A moment bootstrap for the Hubbard model on the body-centred cubic lattice at n = 1

Spin-½ electrons move on an infinite three-dimensional lattice. The bond vectors, in the lattice basis, are (1,0,0), (0,1,0), (0,0,1), (1,1,1). Each site has eight bonds.

  H = −Σ_bonds t T_ij + Σ_sites (U/2) q_i²,

with T_ij = Σ_σ (c†_iσ c_jσ + h.c.) and q_i = n_i − 1. Here t = 1 and U = 8. There is n = 1 electron per site, and e is the ground-state energy per site. Which families of operators raise the lower bound on e most?

Bounds on e are rounded outwards (lower ones down, upper ones up). Gaps and percentages come from the rounded bounds.

For any operators O_a, the matrix ⟨O_a† O_b⟩ is positive semidefinite. The expectation values (moments) of a ground state averaged over the symmetries of H, particle–hole included, obey this. So the least energy of all symmetric moments that do, and that have the given density, is a lower bound, which a sum of squares certifies. Sites are named by position, so 100 is the site at (1,0,0). The equation of motion
  [c↑(111), H] = −[c↑(000) + c↑(011) + c↑(101) + c↑(110) + c↑(112) + c↑(121) + c↑(211) + c↑(222)] + 8(n↓(111) − ½) c↑(111)
suggests which O to try.

Positive density matrices on single bonds, kept throughout, give e ≥ −6.2463. At that optimum the amplitudes g = ⟨c†_i↑ c_j↑⟩ around a site have Σg² = 8 × 0.485² ≈ 1.882, above Pauli's limit ⟨n↑⟩(1 − ⟨n↑⟩) = 0.500 × 0.500 ≈ 0.250. Operators are taken from windows: those of radius 0 and 1, counted in bonds, around the sites 000 001 010 011 100 101 110 111 hold 8 and 40 sites. Taking as O every c_i and c†_i in the largest window gives −2.2806. That optimum has Σg² = 8 × 0.14815² ≈ 0.176. The site is empty, spin up, spin down or doubly occupied with probabilities 0.011, 0.489, 0.489 and 0.011, for which Cauchy–Schwarz allows 0.489(√0.011 + √0.011)² ≈ 0.022, so no state has these moments. Adding b_iσ = (2n_i,−σ − 1)c_iσ gives −1.2199.

Upper bounds come from trial states. Uncorrelated sites, filled at random so as to minimize just the on-site terms, have energy 0. A Hartree–Fock state in a doubled cell (local spins up to 0.42, hardly any net spin) gives e ≤ −0.8169. Separate rods holding 7/12 of the bonds, in matrix-product states of bond dimension 50, give e ≤ −0.5543. A gap is the distance from a lower bound to −0.8169, relative to the energy 0.8169 gained over the uncorrelated sites.

Each round now tries every remaining family and keeps the best. One-site operators fill the window of radius 1, and the others that of radius 0, which has 13 bonds. Here a pair i, j is a bond; l is two bonds from i; S is the spin. Adjoints and all spin components are included. The 4-site ρ is the density matrix of the sites 000 001 011 111. A ground state also has ⟨[H, O]⟩ = 0, which is tried for number-conserving O of low degree whose equation needs no new moments. Each entry is the rise of the rounded lower bound, in percent of the distance 0.4030 from −1.2199 to the upper bound, and 0 stands for anything under 0.05.
family | new moments at first | round 1 | round 2 | round 3 | round 4 | round 5 | round 6
{n_i, n_i², S_i, c†_i c_j} | 83 | 0 | 0 | 0 | 0 | 0 | 0
{c_i c_i, c_i c_j} | 30 | 0 | 0 | 0 | 0 | 0 | 0
q_i c_j | 39 | 0.4 | 0.2 | 0.4 | kept | kept | kept
S_i c_j | 48 | 6.0 | 7.6 | kept | kept | kept | kept
c†_i c_j c_j | 39 | 0.1 | 0.1 | 0.2 | 0.6 | kept | kept
S_i S_j | 20 | 0 | 0 | 0 | 0 | 0 | 0
c†_i c_l | 36 | 0 | 0 | 0 | 0 | 0 | 0
q_i c_l | 51 | 0.3 | 0.2 | 0.3 | 0.5 | 0.5 | 0.4
S_i c_l | 65 | 7.6 | kept | kept | kept | kept | kept
S_i S_l | 24 | 0 | 0 | 0 | 0 | 0 | 0
4-site ρ | 96 | 0 | 0 | 0 | 0 | 0 | 0.1
⟨[H, O]⟩ = 0 | 0 | no equations | no equations | no equations | no equations | 0.8 | kept
Once c†_i c_j c_j is in, the gain from ⟨[H, O]⟩ = 0 grows from 0% to 0.8%.

In the ladder each row adds to those above it. The last columns are some uncertified means at one optimum. Sums and limits use their unrounded values.
added | moments | largest matrix | seconds for this solve alone | lower bound | gap | q_i² | T_ij | S_i·S_j | Σg² | its Cauchy–Schwarz limit
bonds only | 7 | 4 | <0.1 | −6.2463 | 665% | 0.379 | 1.940 | −0.466 | 1.882 | 0.235
c_i | 13 | 40 | <0.1 | −2.2806 | 179% | 0.022 | 0.593 | −0.733 | 0.176 | 0.022
b_i | 27 | 80 | <0.1 | −1.2199 | 49% | 0.156 | 0.461 | −0.329 | 0.106 | 0.132
S_i c_l | 92 | 104 | 0.2 | −1.1893 | 46% | 0.160 | 0.457 | −0.325 | 0.105 | 0.134
S_i c_j | 138 | 130 | 0.3 | −1.1587 | 42% | 0.170 | 0.460 | −0.129 | 0.106 | 0.141
q_i c_j | 199 | 156 | 0.5 | −1.1571 | 42% | 0.171 | 0.460 | −0.127 | 0.106 | 0.141
c†_i c_j c_j | 272 | 182 | 0.7 | −1.1545 | 41% | 0.171 | 0.459 | −0.127 | 0.105 | 0.141
⟨[H, O]⟩ = 0 | 272 | 182 | 0.9 | −1.1513 | 41% | 0.166 | 0.454 | −0.129 | 0.103 | 0.139
q_i c_l | 343 | 206 | 2 | −1.1495 | 41% | 0.166 | 0.453 | −0.131 | 0.103 | 0.139
all the others at once | 583 | 206 | 4 | −1.1493 | 41% | 0.166 | 0.454 | −0.131 | 0.103 | 0.139
A spin with eight neighbours has Σ_j S_i·S_j ≥ −2.5. In the row 'S_i c_l', a site holds a spin with probability 0.840, which allows −2.100, yet the sum is −2.597. The later rows respect this to 0.01.

From the bound −1.1495 after round 6, leaving out c_i costs 1.0153; b_i costs 0.6386; S_i c_l costs 0.0372; S_i c_j costs 0.0347; q_i c_j costs 0.0072; c†_i c_j c_j costs 0.0056; ⟨[H, O]⟩ = 0 costs 0.0031; q_i c_l costs 0.0018.

The gap 0.3324 of the best bound splits among the terms of H by the difference of their uncertified means:
term | coefficient per site | mean in the bound | in the best trial state | part of the gap
q_i² | 4 | 0.1663 | 0.1452 | −0.0844
T_ij | −4 | 0.4536 | 0.3494 | 0.4168

Result: −1.1493 ≤ e ≤ −0.8169, a gap of 41%.